Quantum free energy of a double well coupled to two oscillators at T = 1

With ħ and Boltzmann's constant 1, H = (p_x² + p_y² + p_z²)/2 + V on the whole of space, and V = −(1/2)x² + (9/2)(−(1/2)x + z)² + (1/2)(−(1/4)x + y)² + (1/4)x⁴. Bound F = −T ln Z, where Z = tr e^(−H/T).

Bounds are rounded outwards (lower ones down, upper ones up), and the gaps between them come from the printed numbers, unless stated otherwise.

Expanded, V = (1/4)x⁴ + (21/32)x² − (1/4)xy − (9/2)xz + (1/2)y² + (9/2)z².

Take a Gaussian state centred at 0 with covariances [7/9, 2/9, 1/3; 2/9, 10/9, 1/9; 1/3, 1/9, 1/3] in position and [17/13, −1/13, −4/13; −1/13, 14/13, 0; −4/13, 0, 22/13] in momentum. By Wick, ⟨x⁴⟩ ≈ 1.8148, ⟨x²⟩ ≈ 0.7778, ⟨xy⟩ ≈ 0.2222, ⟨xz⟩ ≈ 0.33333, ⟨y²⟩ ≈ 1.1111 and ⟨z²⟩ ≈ 0.33333, so ⟨H⟩ ≈ 2.0385 + 0.4537 + 0.5104 − 0.0556 − 1.5000 + 0.5556 + 1.5000 ≈ 3.5026. The covariances' product has eigenvalues (n + ½)² = 0.28840, 0.91306, 1.33700, and those Bose occupations give the entropy S = Σ[(n + 1)ln(n + 1) − n ln n] ≈ 2.1764. Any state has ⟨H⟩ − TS ≥ F (Gibbs–Bogoliubov), so F ≤ 1.3262.

Oscillator states |n,m,l⟩ of frequencies 3/2, 1 and 3 have ⟨H⟩ = (1/6)n² + (65/48)n + m + 3l + 257/96, whose lowest values are 2.677, 3.677, 4.198, 4.677, 5.198, 5.677, 5.677. By Peierls's inequality their Boltzmann factors sum to at most Z, so all those with n, m, l ≤ 9 together give F ≤ 1.9388.

From below, V = (143/96)x² − (1/4)xy − (9/2)xz + (1/2)y² + (9/2)z² − 25/36 + P with P = (1/4)(x² − 5/3)² ≥ 0. Dropping P lowers every level, and leaves a harmonic well with floor −25/36, Hessian [143/48, −1/4, −9/2; −1/4, 1, 0; −9/2, 0, 9] and ω² = 0.48147, 1.09267, 11.40503. The floor plus Σ T ln(2 sinh(ω/2T)), about −0.6944 − 0.3455 + 0.0894 + 1.6538, gives F ≥ 0.7033.

Another split, picked for its gap in a larger basis, is V = (69/32)x² − (1/4)xy − (9/2)xz + (1/2)y² + (9/2)z² − 9/4 + P with P = (1/4)(x² − 3)². Now keep P, and let Π project on the harmonic well's states of few quanta. The levels of ΠHΠ bound F from above. Replacing P by the smaller PΠ(ΠPΠ)⁻¹ΠP (Bazley–Fox) bounds it from below, and changes only finitely many harmonic levels, so the rest sum exactly. Gaps are relative to the estimated mean energy above V's minimum, Δ ≈ 3.74.
quanta | states | F ≥ | F ≤ | gap/Δ | time
1 | 4 | 0.629 | 1.762 | 30% | 0.01 s
2 | 10 | 0.926 | 1.460 | 14% | 0.02 s
3 | 20 | 1.084 | 1.320 | 6.3% | 0.03 s
4 | 35 | 1.156 | 1.262 | 2.8% | 0.04 s
6 | 84 | 1.200 | 1.224 | 0.64% | 0.1 s
8 | 165 | 1.2090 | 1.2139 | 0.13% | 0.4 s
11 | 364 | 1.21077 | 1.21126 | 0.013% | 2 s
14 | 680 | 1.210915 | 1.210968 | 0.0014% | 5 s
With 35 states the first levels lie in [2.298, 2.301], [2.88, 2.91], [3.332, 3.338], [3.76, 3.80], [4.05, 4.10], [4.370, 4.378], [4.63, 4.81]. With the first split, 84 states would leave an unrounded gap of 1.9% of Δ. That split's harmonic bound beats the first row's lower bound.

These are the bounds on F over a range of temperatures, with each simple method's parameters chosen anew.
T | harmonic: F ≥ | 680 states | Gaussian: F ≤ | Peierls: F ≤
2 | −2.690 | [−1.912, −1.899] | −1.715 | −0.806
1 | 0.703 | [1.210, 1.211] | 1.327 | 1.939
1/2 | 1.710 | [2.079, 2.080] | 2.144 | 2.580
1/4 | 1.969 | [2.272, 2.273] | 2.313 | 2.672